Hydrogen in a lens-shaped cavity and an electric field

Hard paraboloids keep an electron to r + z < 2 and r − z < 4, with H = −½∇² − 1/r + z, in atomic units. Enclose E, the lowest level with L_z = 0, in the 3D continuum.

Bounds are rounded outwards (lower ones down, upper ones up), as are the least and greatest ratios before they are added. Gaps come from the printed numbers.

The cavity runs from z = −2 to 1, so the free atom gives E ≥ −0.5 − 2.

With ξ = r + z, η = r − z and ψ = f(ξ)g(η), r(H − ε)ψ/ψ = α(ξ) + β(η) − 1, where
  αf = −ξf″ − f′ + (0.25ξ² − ½εξ)f,
  βg = −ηg″ − g′ + (−0.25η² − ½εη)g.
For positive f and g that vanish at the wall, min α + min β ≥ 1 proves E ≥ ε, and max α + max β ≤ 1 proves E ≤ ε, since (H − ε)ψ/ψ then has one sign (Barta). Put ξ = 2t in f and η = 4t in g, with derivatives in t from now on. When a quotient's numerator and denominator are expanded in t^j(1 − t)^(n − j), it is a weighted mean of the ratios of their coefficients.

At ε = −0.5:
  αf = −½t f″ − 0.5f′ + (½t + t²)f, and a finite α needs f″(1) = −f′(1),
  f = (1 − t)(4 − 3t + t²) = 4 − 7t + 4t² − t³,
  α = (3.5 − 2.5t + 2.5t² − 2.5t³ + t⁴)/(4 − 3t + t²),
  with ratios 3.5/4 ≈ 0.875, 11.5/13 ≈ 0.885, 16/16 ≈ 1.000, 9/9 ≈ 1.000, 2/2 ≈ 1.000.
  βg = −0.25t g″ − 0.25g′ + (t − 4t²)g, and a finite β needs g″(1) = −g′(1),
  g = (1 − t)(4 + t + 5t² − t³ − 3t⁴ − t⁵ + t⁶) = 4 − 3t + 4t² − 6t³ − 2t⁴ + 2t⁵ + 2t⁶ − t⁷,
  β = (0.75 + 0.75t − 4.75t² + 19.25t³ − 15.25t⁴ − 11.25t⁵ + 11t⁶ + 5t⁷ − 4t⁸)/(4 + t + 5t² − t³ − 3t⁴ − t⁵ + t⁶),
  with ratios 0.75/4 ≈ 0.188, 6.75/33 ≈ 0.205, 21.5/124 ≈ 0.173, 48.5/274 ≈ 0.177, 88.5/382 ≈ 0.232, 93.5/336 ≈ 0.278, 43.75/178 ≈ 0.246, 11.25/51 ≈ 0.221, 1.5/6 ≈ 0.250.
Since 0.87 + 0.17 > 1, E ≥ −0.5.

At ε = −0.2:
  αf = −½t f″ − 0.5f′ + (0.2t + t²)f,
  f = (1 − t)(39 − 28t + 9t²) = 39 − 67t + 37t² − 9t³,
  α = (33.5 − 32.7t + 33.4t² − 26.2t³ + 9t⁴)/(39 − 28t + 9t²),
  with ratios 33.5/39 ≈ 0.8590, 101.3/128 ≈ 0.7914, 136.3/159 ≈ 0.8572, 76.5/90 ≈ 0.8500, 17/20 ≈ 0.8500.
  βg = −0.25t g″ − 0.25g′ + (0.4t − 4t²)g,
  g = (1 − t)(1 + t + t² + t³ − 3t⁴ + t⁵) = 1 − 4t⁴ + 4t⁵ − t⁶,
  β = (0.4t − 3.6t² + 12.4t³ − 12.6t⁴ − 5.2t⁵ + 12.4t⁶ − 4t⁷)/(1 + t + t² + t³ − 3t⁴ + t⁵),
  with ratios 0/1 ≈ 0.0000, 0.4/8 ≈ 0.0500, −1.2/28 ≈ −0.0429, 0.4/56 ≈ 0.0071, 9/66 ≈ 0.1364, 1.4/44 ≈ 0.0318, −1.8/15 ≈ −0.1200, −0.2/2 ≈ −0.1000.
Since 0.859 + 0.137 < 1, E ≤ −0.2.

Polynomials fitted to flatten α and β do better, and are checked exactly. Numerical solutions guide the fits and each ε. The ranges are taken at ε ≈ E, and gaps are relative to the free level's binding 1/2.
degree | range of α | range of β | lower | upper | relative gap | seconds
2 | 1.7 | 3.1 | −4.2 | 1.8 | 12 | 0.08
3 | 0.032 | 2.1 | −2.7 | 0.1 | 5.6 | 0.1
4 | 0.017 | 0.13 | −0.46 | −0.25 | 0.42 | 0.2
6 | 2.0e-4 | 0.023 | −0.385 | −0.355 | 0.060 | 0.1
8 | 5.3e-6 | 7.7e-4 | −0.37000 | −0.36903 | 0.0019 | 0.2
11 | 1.9e-9 | 2.5e-6 | −0.3695147 | −0.3695114 | 6.6e-6 | 0.2
15 | 1.0e-14 | 4.7e-10 | −0.36951306246 | −0.36951306187 | 1.2e-9 | 0.3
α and β approach the separation constants 0.8740 and 0.1260 (uncertified).

Varying the limit on r + z:
limit on r + z | lower | upper
1.4 | −0.05947 | −0.05946
1.8 | −0.29589 | −0.29588
2 | −0.36952 | −0.36951
2.8 | −0.51417 | −0.51416